Boundary terms in a cluster bound for the t–J model on a chain with four-rings and four sites per cell at n = 3/8

Spin-½ electrons move on an infinite one-dimensional lattice with sites A, B, C and D in each cell, and the operators c are projected so that no site is doubly occupied. Each cell's bonds, with the far end's cell offset in brackets, are of four types:
  α: A–B
  β: A–C, A–C(1)
  γ: C–D
  δ: A–B(1), B–A(1)
Coordination numbers are 5 for A, 3 for B and C, and 1 for D.

  H = Σ_bonds [−t T_ij + J(S_i·S_j − (1/4) n_i n_j)],

with T_ij = Σ_σ (c†_iσ c_jσ + h.c.), n_i = n_i↑ + n_i↓ and S_i the spin at i. Here t = 1 and J = 0.5. There are n = 3/8 electrons per site, or 3/2 per cell, and e is the ground-state energy per site.

Take the cluster A0 B0 A1 B1 C1 D1 A2, with sites numbered 1 to 7 in that order. Sites are named by position, so B1 is site B of cell 1. Which equalities between the means of equivalent operators raise its lower bound on e most, starting from equal weights?

Bounds are rounded outwards (lower ones down, upper ones up), and a tiny safety margin can shift even round values. Gaps and percentages come from the printed numbers.

Averaging a ground state over the lattice's symmetries keeps its energy and gives equivalent terms equal means. So if a cluster operator h has the same total coefficient, for each type of term, as one cell of H − μ Σ n_i, then 4e − 1.5μ = ⟨h⟩, which is at least the lowest level λ of h over all sectors of particle number and Sᶻ. Each bound has its own best μ, and a cluster's means refer to a mixture of the lowest states of h with the right density. The cluster has the bonds α 12 34, β 15 35, γ 56, δ 14 23 47. Equal weights give
  h = −0.5(T_12 + T_34) − (T_15 + T_35 + T_56) − (2/3)(T_14 + T_23 + T_47) + 0.25(S_1·S_2 + S_3·S_4) − 0.0625(n_1 n_2 + n_3 n_4) + 0.5(S_1·S_5 + S_3·S_5 + S_5·S_6) − 0.125(n_1 n_5 + n_3 n_5 + n_5 n_6) + (1/3)(S_1·S_4 + S_2·S_3 + S_4·S_7) − (1/12)(n_1 n_4 + n_2 n_3 + n_4 n_7) − μ[(1/3)(n_1 + n_3 + n_7) + 0.5(n_2 + n_4) + (n_5 + n_6)],
and e ≥ −0.9232 at μ ≈ −0.98. The largest sector has 210 states. Some of the means that should agree are (uncertified)
  T_12 0.583, T_34 0.363;
  S_1·S_2 −0.062, S_3·S_4 −0.031;
  n_1 n_2 0.095, n_3 n_4 0.202;
  T_15 0.638, T_35 0.621;
  S_1·S_5 −0.082, S_3·S_5 −0.099;
  T_14 0.442, T_23 0.649, T_47 0.812;
  S_1·S_4 −0.034, S_2·S_3 −0.054, S_4·S_7 −0.012;
  n_1 n_4 0.181, n_2 n_3 0.076, n_4 n_7 0.107;
  n_1 0.489, n_3 0.501, n_7 0.597;
  n_2 0.336, n_4 0.451.

Upper bounds come from trial states. Uncorrelated sites, filled at random, have energy −27/1024. A Fermi sea with one fixed spin direction on each site (a net spin of 0.19 per site) gives e ≤ −0.6436. Matrix-product states of bond dimension 16, 40 and 100 give e ≤ −0.7499, −0.7587 and −0.7610. A gap is the distance from a lower bound to −0.7610, relative to the energy −27/1024 + 0.7610 ≈ 0.7346 gained over the uncorrelated sites.

If operators F and G are equivalent in the lattice, a multiple of F − G may be added to h, and the best one forces ⟨F⟩ = ⟨G⟩. We write S_ij = ½ c†_i σ c_j + h.c. (σ being the Pauli matrices). For the five types of operator whose means disagree most, among simple ones on up to three orbitals, imposing just the most violated relation gives
  T_13 − T_37, with mean 0.545: e ≥ −0.8908;
  T_47 − T_14, with mean 0.370: e ≥ −0.9106;
  n_7 T_13 − n_1 T_37, with mean 0.329: e ≥ −0.9027;
  n_4 T_13 − n_4 T_37, with mean 0.312: e ≥ −0.8988;
  T_26 − T_46, with mean 0.273: e ≥ −0.9139.
Each step below makes such trials and keeps the best, reoptimizing all coefficients. An arrow is a translation, and ~ another symmetry.
step | F | G | their sites | ⟨F⟩, ⟨G⟩ before | both after | lower bound | its rise as a share of the starting gap
1 | T_13 | T_37 | A0 A1 → A1 A2 | 0.541, −0.004 | 0.438 | −0.8908 | 20%
2 | n_4 T_23 | n_2 T_14 | B1 B0 A1 ~ B0 A0 B1 | 0.233, 0.069 | 0.145 | −0.8798 | 6.8%
3 | n_3 T_26 | n_1 T_46 | A1 B0 D1 ~ A0 B1 D1 | 0.130, −0.023 | 0.018 | −0.8743 | 3.4%
4 | S_3·S_7 | S_1·S_3 | A1 A2 → A0 A1 | −0.034, −0.125 | −0.091 | −0.8702 | 2.5%
5 | T_47 | T_14 | B1 A2 ~ A0 B1 | 0.707, 0.404 | 0.558 | −0.8667 | 2.2%
6 | S_3·S_56 | S_1·S_56 | A1 C1 D1 ~ A0 C1 D1 | −0.045, −0.125 | −0.085 | −0.8647 | 1.2%
7 | n_4 T_15 | n_2 T_35 | B1 A0 C1 ~ B0 A1 C1 | 0.192, 0.126 | 0.162 | −0.8633 | 0.9%
8 | n_3 T_56 | n_1 T_56 | A1 C1 D1 ~ A0 C1 D1 | 0.240, 0.189 | 0.218 | −0.8623 | 0.6%
9 | n_4 T_36 | n_2 T_16 | B1 A1 D1 ~ B0 A0 D1 | 0.099, 0.057 | 0.082 | −0.8618 | 0.3%

At step 4 the largest mismatch, 0.106 between T_47 and T_23, would have gained 0.0003, against 0.0041 for the one kept. Steps 1, 2, 3, 4, 6, 7, 8 and 9 bring in operators that h did not contain. Rounded to three decimals, the final certificate, at μ = −0.598, adds to h
  0.357(T_13 − T_37) + 0.199(n_4 T_23 − n_2 T_14) + 0.086(n_3 T_26 − n_1 T_46) + 0.607(S_3·S_7 − S_1·S_3) + 0.113(T_47 − T_14) + 0.229(S_3·S_56 − S_1·S_56) + 0.159(n_4 T_15 − n_2 T_35) + 0.162(n_3 T_56 − n_1 T_56) + 0.103(n_4 T_36 − n_2 T_16).
With 0, 1, 2, … electrons the lowest levels are about 0.00, −1.58, −2.550, −2.550, −2.550, −2.33, −1.40, 0.25. The proved minimum gives e ≥ [−2.5502 − 0.598 × 1.5]/4 = −0.8618.

Optimizing the weights of H's terms imposes 15 relations and gives −0.8944. Whole families add to that:
family | more relations | lower bound | share of that gap closed
+ S_k·S_ij | 33 | −0.8668 | 21%
+ n_k T_ij | 33 | −0.8669 | 21%
+ T_ij | 4 | −0.8707 | 18%
+ S_i·S_j | 4 | −0.8752 | 14%
+ n_k S_i·S_j | 33 | −0.8764 | 13%
+ n_i n_j | 4 | −0.8934 | 0.7%
+ n_k n_i n_j | 9 | −0.8939 | 0.4%
+ the families on up to two orbitals together | 12 | −0.8601 | 26%
+ the families on up to three orbitals together | 120 | −0.8564 | 28%
The single families' largest mismatches at the optimized weights are S_3·S_47 −0.044 against S_3·S_14 −0.162; n_2 T_13 0.184 against n_4 T_37 0.015; T_13 0.528 against T_37 0.195; S_3·S_7 −0.007 against S_1·S_3 −0.138; n_1 S_3·S_7 0.001 against n_7 S_1·S_3 −0.057; n_3 n_7 0.198 against n_1 n_3 0.187; n_3 n_4 n_5 0.029 against n_1 n_2 n_5 0.025.
The last row took 13 s from a warm start, and the nine chosen relations reach 92% of its gain over their starting point.

The gap 0.0954 of the best bound splits among the terms of H by the difference of their uncertified means:
term | coefficient per site | mean in the bound | in the best trial state | part of the gap
T_ij on α bonds | −0.25 | 0.518 | 0.536 | −0.005
T_ij on β bonds | −0.5 | 0.536 | 0.449 | 0.044
S_i·S_j on β bonds | 0.25 | −0.059 | −0.052 | 0.002
n_i n_j on β bonds | −0.0625 | 0.138 | 0.171 | −0.002
T_ij on γ bonds | −0.25 | 0.584 | 0.631 | −0.012
T_ij on δ bonds | −0.5 | 0.525 | 0.395 | 0.065
S_i·S_j on δ bonds | 0.25 | −0.029 | −0.019 | 0.003
Five smaller terms, not listed, make up 0.0004.

Result: −0.8564 ≤ e ≤ −0.7610, a gap of 13%. The lower bound comes from adding the families on up to three orbitals together, by a separate certificate that is not shown. The best mean-field energy found, −0.6436, is too high by 0.1174 to 0.2128.